8 repelling beads joined by 10 springs into a subdivided tetrahedron

Classical beads a to h move in three dimensions. Each of the springs ab, ae, bc, bg, cd, ch, de, ef, fg, fh has the energy r²/2, and each of the 28 pairs of beads adds −ln r, r being their distance. Springs can cross. Enclose the lowest energy E₀.

Bounds are rounded outwards (lower ones down, upper ones up), the best c down, and energies in other dimensions up. Gaps come from the printed bounds.

For any w > 0, −ln r ≥ m(w) − wr²/2 with m = (1 + ln w)/2, and equality at w = 1/r². Giving each pair a weight w leaves Σ m(w) plus a quadratic form in the positions, with the matrix Ω = L − L(w), where L is the springs' graph Laplacian and L(w) that of the weights. So Ω ⪰ 0 proves E₀ ≥ Σ m(w).

Equal weights. The degrees are 2, 3, 3, 2, 3, 3, 2, 2, and det(λ − L) = λ(λ − 2)²(λ − 4)(λ² − 6λ + 6)². Its lowest nonzero root, 1.2679, must cover the eigenvalue 8w of L(w), so w = 0.1584 (rounded down) and E₀ ≥ −11.80.

Paths. There are 10, 16, 2 pairs at graph distances D = 1, 2, 3. Try w = c/D². By Cauchy–Schwarz a pair's r² is at most D times the sum of r² along a shortest path, so it loads each spring there by c/D, shared equally among such paths. The loads, divided by c, are
bc ef: 1 + 4/2 + 1/3 = 3.3333
ab ae bg cd ch de fg fh: 1 + 3/2 + (1/2)/3 = 2.6667
Loads up to 1 keep Ω ⪰ 0, so c ≈ 0.3000. The unrounded c gives m ≈ −0.1020, −0.7951, −1.2006 and E₀ ≥ −16.15. Testing Ω directly allows c = 0.4636, for −10.05.

Free weights. E is convex in the Gram matrix of the beads, so its minimum in 7 dimensions is easy to find, and its unrounded distances give the best w, here rounded down.
pairs | D | r | w | m
ab ae bg cd ch de fg fh | 1 | 1.583 | 0.399 | 0.04060
bc ef | 1 | 1.994 | 0.251 | −0.19115
ac af bd bh cg df eg eh | 2 | 2.809 | 0.126 | −0.53574
ad ag dh gh | 2 | 2.701 | 0.137 | −0.49389
be bf ce cf | 2 | 2.054 | 0.237 | −0.21985
ah dg | 3 | 3.820 | 0.0685 | −0.84046
Ω has the diagonal 0.608, 1.225, 1.225, 0.608, 1.225, 1.225, 0.608, 0.608, and exact elimination finds only the positive pivots 0.608, 0.630, 0.581, 0.232, 0.007, 0.008, 0.003. So E₀ ≥ −8.880. Weights of 14 digits (<0.01 s) give −8.851313, and with the best of 150 descents in 3D,
−8.851313 ≤ E₀ ≤ −8.851312.

Relative to the spring energy, which the virial theorem fixes at 14, the gap is 21% with equal weights, 52% with paths, 8.6% with the best c and under 0.0001% with free weights. The relaxed optimum spans 3 dimensions (numerically), with Σx² = 9.28, 9.28, 2.23 along its principal axes. The best energies found in 1D (−2.2396) and in 2D (−8.5033) obey the same bound.